Spin-3/2 Ising model on the simple cubic lattice, with J₁, J₂ and D

The infinite simple cubic lattice consists of the integer points (x, y, z), with metric R² = x² + y² + z². Each site has a doubled spin S = ±1 or ±3, and H = Σ J SᵢSⱼ + Σ D Sᵢ², counting each pair once, with couplings labelled by symmetry class.

class | R² | example | pairs per site
1 | 1 | (0,0,0) to (1,0,0) | 3
2 | 2 | (0,0,0) to (1,1,0) | 6

Bound the ground-state energy per site, E₀, for (J₁, J₂, D) = (5, 1, 1), (3, 1, 7), (−2, 1, −1), (5, 1, 10), (3, 1, 1) and (−4, 1, 9).

With spatial averages Q = ⟨S²⟩ and C = ⟨SᵢSⱼ⟩, the energy per site is E = 3J₁C₁ + 6J₂C₂ + DQ. An inequality that holds in every state of a small cluster can be averaged over all the cluster's symmetry images. That makes it a linear constraint on these moments in any configuration, periodic or not. Below, a, b, c, … are the values on a cluster's sites, in order, and brackets give the classes of their pairs. Each step adds a constraint that the last optimum violates, and minimizes E again. The steps were picked from a wider search, with the final certificate known.

For (5, 1, 1), E = Q + 15C₁ + 6C₂. Term by term, E ≥ −188 at the moments (Q, C₁, C₂) = (1, −9, −9).
On the pair a (0,0,0), b (1,1,0) [in class 2], ⟨(a+b)²⟩ = 2Q + 2C₂, so L₁ = Q + C₂ ≥ 0. It was −8 at the last optimum; now linear programming gives E ≥ −180 at (9, −9, −9).
On the right triangle a (0,0,0), b (1,0,0), c (0,1,0) [ab, ac in class 1; bc in 2], ⟨(3a+2b+2c)²⟩ = 17Q + 24C₁ + 8C₂ ≥ 1, as the sum is odd, so L₂ = −1 + 17Q + 24C₁ + 8C₂ ≥ 0. It was −136; now E ≥ −95 at (9, −10/3, −9).
On the sites of L₂, (a+b+c)² ≥ 1 gives L₃ = −1 + 3Q + 4C₁ + 2C₂ ≥ 0. It was −16/3; now E ≥ −87 at (9, −6, −1).
On the square a (0,0,0), b (1,0,0), c (0,1,0), d (1,1,0) [ab, ac, bd, cd in 1; ad, bc in 2], ⟨(a+b+c+d)²⟩ = 4Q + 8C₁ + 4C₂, so L₄ = Q + 2C₁ + C₂ ≥ 0. It was −4; now E ≥ −72 at (9, −9, 9).
The certificate is E + 72 = 6L₄ + 5(9 − Q) + 3(9 + C₁), in which no term is negative. From above, a search of periodic cells suggests S = −3 where x + y + z ≡ 0 mod 2; otherwise S = +3 (2-site cell). Per cell SᵢSⱼ sums to −54 over 6 and 108 over 12 pairs, which matches the optimum, so E₀ = −72.
Relative to the ordering energy (a uniformly random configuration’s energy minus this one’s), 5 + 72 = 77, the gap went 151%, 140%, 30%, 19%, 0, and dropping one constraint reopens it to 19% (L₄). For general couplings the multipliers are 6J₂ on L₄, 6J₂ − D on (9 − Q) and 3J₁ − 12J₂ on (9 + C₁). Varying D alone, the proof holds for D ≤ 6.

For (3, 1, 7), E = 7Q + 9C₁ + 6C₂. With L₁ to L₄, E ≥ 1 at (1, 0, −1).
On (1,0,0), (0,1,0), (0,0,1) [all pairs in class 2], (a+b+c)² ≥ 1 gives L₅ = −1 + 3Q + 6C₂ ≥ 0. It was −4; now E ≥ 2 at (1, −1/3, −1/3).
The certificate is E − 2 = (9/2)L₄ + (1/4)L₅ + (7/4)(−1 + Q). Take S = −1 where y + z ≡ 0 mod 2; otherwise S = +1 (2-site cell). Per cell SᵢSⱼ sums to −2 over 6 and −4 over 12 pairs, which matches the optimum, so E₀ = 2.
Relative to the ordering energy, 35 − 2 = 33, the gap went 3.0%, 0, and dropping one constraint reopens it to 12% (L₄) or 3.0% (L₅). The simpler choice of S = −3 everywhere has moments (9, 9, 9), so the certificate's nonzero terms are L₄ = 36, L₅ = 80 and −1 + Q = 8, and it lies (9/2)·36 + (1/4)·80 + (7/4)·8 = 196 above the lower bound.

For (−2, 1, −1), E = −Q − 6C₁ + 6C₂. With L₁ to L₅, E ≥ −89 at (9, 9, −13/3).
On the sites of L₂, (b+c−a)² ≥ 1 gives L₆ = −1 + 3Q − 4C₁ + 2C₂ ≥ 0. It was −56/3; now E ≥ −61 at (9, 13/3, −13/3).
On the sites of L₄, ⟨(a−b−c+d)²⟩ = 4Q − 8C₁ + 4C₂, so L₇ = Q − 2C₁ + C₂ ≥ 0. It was −4; now E ≥ −49 at (9, 7/3, −13/3).
On the regular tetrahedron a (0,0,0), b (1,1,0), c (1,0,1), d (0,1,1) [all pairs in class 2], ⟨(a+b+c+d)²⟩ = 4Q + 12C₂, so L₈ = Q + 3C₂ ≥ 0. It was −4; now E ≥ −45 at (9, 3, −3).
The certificate is E + 45 = 3L₇ + L₈ + 5(9 − Q). Take S = −3 where z ≡ 0 mod 2; otherwise S = +3 (2-site cell). Per cell SᵢSⱼ sums to 18 over 6 and −36 over 12 pairs, which matches the optimum, so E₀ = −45.
Relative to the ordering energy, −5 + 45 = 40, the gap went 110%, 40%, 10%, 0, and dropping one constraint reopens it to 30% (L₇) or 10% (L₈). As C₁ = 3 − (1/2)L₇ + (1/6)L₈ − (1/3)(9 − Q), any configuration within ε of E₀ has 3 − (1/6)ε ≤ C₁ ≤ 3 + (1/6)ε.

For (5, 1, 10), E = 10Q + 15C₁ + 6C₂. With L₁ to L₈, E ≥ 1 at (1, −1, 1).
The certificate is E − 1 = (3/8)L₂ + 3L₄ + (5/8)(−1 + Q). Take S = −1 where x + y + z ≡ 0 mod 2; otherwise S = +1 (2-site cell). Per cell SᵢSⱼ sums to −6 over 6 and 12 over 12 pairs, which matches the optimum, so E₀ = 1.
Relative to the ordering energy, 50 − 1 = 49, dropping one constraint reopens the gap to 24% (L₂) or 14% (L₄). As C₂ = 1 − (1/4)L₂ + 3L₄ + (5/4)(−1 + Q), any configuration within ε of E₀ has 1 − (2/3)ε ≤ C₂ ≤ 1 + 2ε.

For (3, 1, 1), E = Q + 9C₁ + 6C₂. With L₁ to L₈, E ≥ −36 at (9, −3, −3).
The certificate is E + 36 = (9/2)L₄ + (1/2)L₈ + 4(9 − Q). Take S = −3 where y + z ≡ 0 mod 2; otherwise S = +3 (2-site cell). Per cell SᵢSⱼ sums to −18 over 6 and −36 over 12 pairs, which matches the optimum, so E₀ = −36.
Relative to the ordering energy, 5 + 36 = 41, dropping one constraint reopens the gap to 44% (L₄) or 4.9% (L₈). For general couplings the multipliers are 3J₁/2 on L₄, (4J₂ − J₁)/2 on L₈ and J₁ + 2J₂ − D on (9 − Q). Varying D alone, the proof holds for D ≤ 5. Above 5 the structure is beaten by S = −1 where y + z ≡ 0 mod 2; otherwise S = +1 (2-site cell), with moments (1, −1/3, −1/3).

For (−4, 1, 9), E = 9Q − 12C₁ + 6C₂. With L₁ to L₈, E ≥ 3 at (1, 5, 9).
The certificate is E − 3 = 6L₇ + 3(−1 + Q). Take S = −1 where z ≡ 0 mod 2; otherwise S = +1 (2-site cell). Per cell SᵢSⱼ sums to 2 over 6 and −4 over 12 pairs, and the moments are (1, 1/3, −1/3), so E₀ = 3.
The simpler choice of S = −3 everywhere has moments (9, 9, 9), so the certificate's nonzero term is −1 + Q = 8, and it lies 3·8 = 24 above the lower bound.

The searches whose results were kept took 0.01 s, with candidate clusters and inequalities already listed.